TM gap above band 1 of a hexagonal photonic crystal of round rods, with plane group p6mm

Light in the plane of an infinite crystal obeys −∇²E = (2πν)² εE, for the field perpendicular to the plane, where ν is 1 over the vacuum wavelength. The cell is spanned by two unit vectors 120° apart. With centres in fractional coordinates, ε = 12 in a disc of radius 0.35 centred at (0, 0); and ε = 2 elsewhere. Bound max ν₁(k) and min ν₂(k) over the Brillouin zone.

Bounds, including that on |k|, are rounded outwards (lower ones down, upper ones up). So are the percentages that bound gap/midgap, which come from the printed bounds on ν.

Wave vectors are listed in the reciprocal basis, so exp(2πi G·r) is periodic for integers G = (h, j), and |G|² = (4/3)[h² + hj + j²]. The discs fill f = π×0.35²/(√3/2) ≈ 0.4444 of the cell. So ε has mean 6.444 and Fourier coefficients 10 × f F S, where F = 2J₁(x)/x at x = 2π|G| × radius, and S is the mean of exp(−2πi G·r) over the centres. These are the first few, with each entry calculated from unrounded values:

G | G² | x | F | S | coefficient
(1, 0) | 4/3 | 2.54 | 0.384 | 1 | 1.705
(1, 1) | 4 | 4.40 | −0.092 | 1 | −0.409
(2, 0) | 16/3 | 5.08 | −0.132 | 1 | −0.587
(2, 1) | 28/3 | 6.72 | −0.027 | 1 | −0.119
(3, 0) | 12 | 7.62 | 0.043 | 1 | 0.191
(2, 2) | 16 | 8.80 | 0.060 | 1 | 0.267
(3, 1) | 52/3 | 9.16 | 0.049 | 1 | 0.218

Write [g] for a function's matrix in the kept plane waves. Ritz's method, with [ε], gives upper bounds. By Cauchy–Schwarz, multiplication by a positive g is at least the operator that is [1/g]⁻¹ on those waves and 0 on the rest. Apply that to g = c − ε, with a constant c > 12. The omitted waves then decouple and see ε = c. So replacing [ε] by c − [1/g]⁻¹ gives lower bounds, so long as each omitted wave has |k + G|² ≥ cν².

For example, at k = (1/2, 0) keep the two waves with |k + G|² = 1/3, the next having 1. The better standing wave puts 0.4444 + 0.1705 of its square in the discs, so its Ritz value is ν² ≈ (1/3)/(0.6149×12 + 0.3851×2), and ν₁ ≤ 0.203. For ν = 0.19, c ≈ 27.70, and the replacement's larger eigenvalue is c − 1/(0.6149×0.063694 + 0.3851×0.038911) ≈ 9.233, at most |k|²/ν² ≈ 9.234. So ν₁ ≥ 0.19 there.

Symmetry and time reversal leave 1/12 of the zone, a triangle with corners Γ = (0, 0), M = (1/2, 0) and K = (1/3, 1/3). There |k| ≤ 0.667, so c = (least omitted |G| − 0.667)²/0.4², rounded down, serves up to ν = 0.4. Where a coarse search puts the edges:

waves | next G² | c | ν₁ at K | ν₂ at M | time
13 | 16/3 | 16.8 | [0.2040, 0.2095] | [0.234, 0.255] | 4 ms
43 | 52/3 | 76.4 | [0.20887, 0.20925] | [0.2515, 0.2529] | 8 ms
121 | 48 | 245 | [0.209161, 0.209224] | [0.25248, 0.25270] | 22 ms
349 | 388/3 | 716 | [0.209207, 0.209220] | [0.252637, 0.252678] | 0.2 s

With 349 waves, the symmetry points and corners have:

k | vacuum ν² | ν₁ | ν₂
Γ | 0, 4/3 (×6) | [0.000, 0.001] | [0.370, 0.371]
M | 1/3 (×2) | [0.194, 0.195] | [0.252, 0.253]
K | 4/9 (×3) | [0.209, 0.210] | [0.285, 0.286]

The quadratic form is convex in k. So on a triangle, the top Ritz value in the centre's lowest state is greatest at a corner, and bounds ν₁ from above. Five triangles give ν₁ ≤ 0.2239:

corners | its ν there
Γ, M, (1/6, 1/6) | 0.0235, 0.2209, 0.1288
(1/6, 1/6), (1/3, 1/12), (1/4, 1/4) | 0.1305, 0.1663, 0.1866
(1/4, 1/4), (1/3, 1/12), (1/3, 5/24) | 0.1846, 0.1675, 0.1977
(1/4, 1/4), (1/3, 5/24), K | 0.1894, 0.1965, 0.2200
(1/3, 1/12), M, K | 0.1778, 0.1992, 0.2239

For ν₂, take the lower-bound form, replace it by its tangent in k at the centre, and add a large penalty, of rank one, on its own lowest state there. The least eigenvalue is then at most ν₂², and concave in k, so it's least at a corner. Five triangles give ν₂ ≥ 0.2326:

corners | its ν there
Γ, (1/4, 0), (1/6, 1/6) | 0.3653, 0.3170, 0.3093
(1/6, 1/6), (1/3, 1/12), K | 0.3065, 0.2775, 0.2543
(1/4, 0), (1/3, 1/12), (1/6, 1/6) | 0.3175, 0.2779, 0.3119
(1/4, 0), M, (1/3, 1/12) | 0.3132, 0.2326, 0.2801
(1/3, 1/12), M, K | 0.2706, 0.2421, 0.2640

Now bisect the worst cell repeatedly, each half keeping its parent's bound if that is better.

triangles | max ν₁ ≤ | min ν₂ ≥ | gap/midgap ≥ | time
1 + 1 | 0.2468 | 0.2208 | not proved | 73 ms
5 + 5 | 0.2239 | 0.2326 | 3.8% | 0.4 s
20 + 20 | 0.2096 | 0.2523 | 18.4% | 1.6 s
80 + 80 | 0.2093 | 0.2526 | 18.7% | 6.8 s

So 0.2093 < ν < 0.2526 has no TM mode. Conversely ν₁ ≥ 0.209207 at K and ν₂ ≤ 0.252678 at M, which encloses both edges and limits the ratio to 18.9%. Before rounding, the cutoff's uncertainty in those two levels makes up nearly all of the enclosures' combined width. Those two Ritz states hold 97% and 78% of their electric energy where ε = 12.

TE modes fill this gap: band 1 runs from 0 at Γ to above 0.288 at K.

With 151 waves and other sizes:

radius | max ν₁ | min ν₂
0.29 | [0.223, 0.225] | [0.294, 0.296]
0.33 | [0.213, 0.214] | [0.265, 0.266]
0.37 | [0.205, 0.206] | [0.239, 0.241]
0.41 | [0.200, 0.201] | [0.217, 0.218]

Raising ε anywhere lowers every frequency, so 0.214 < ν < 0.239 stays free of TM modes even if each radius errs independently by up to 0.02.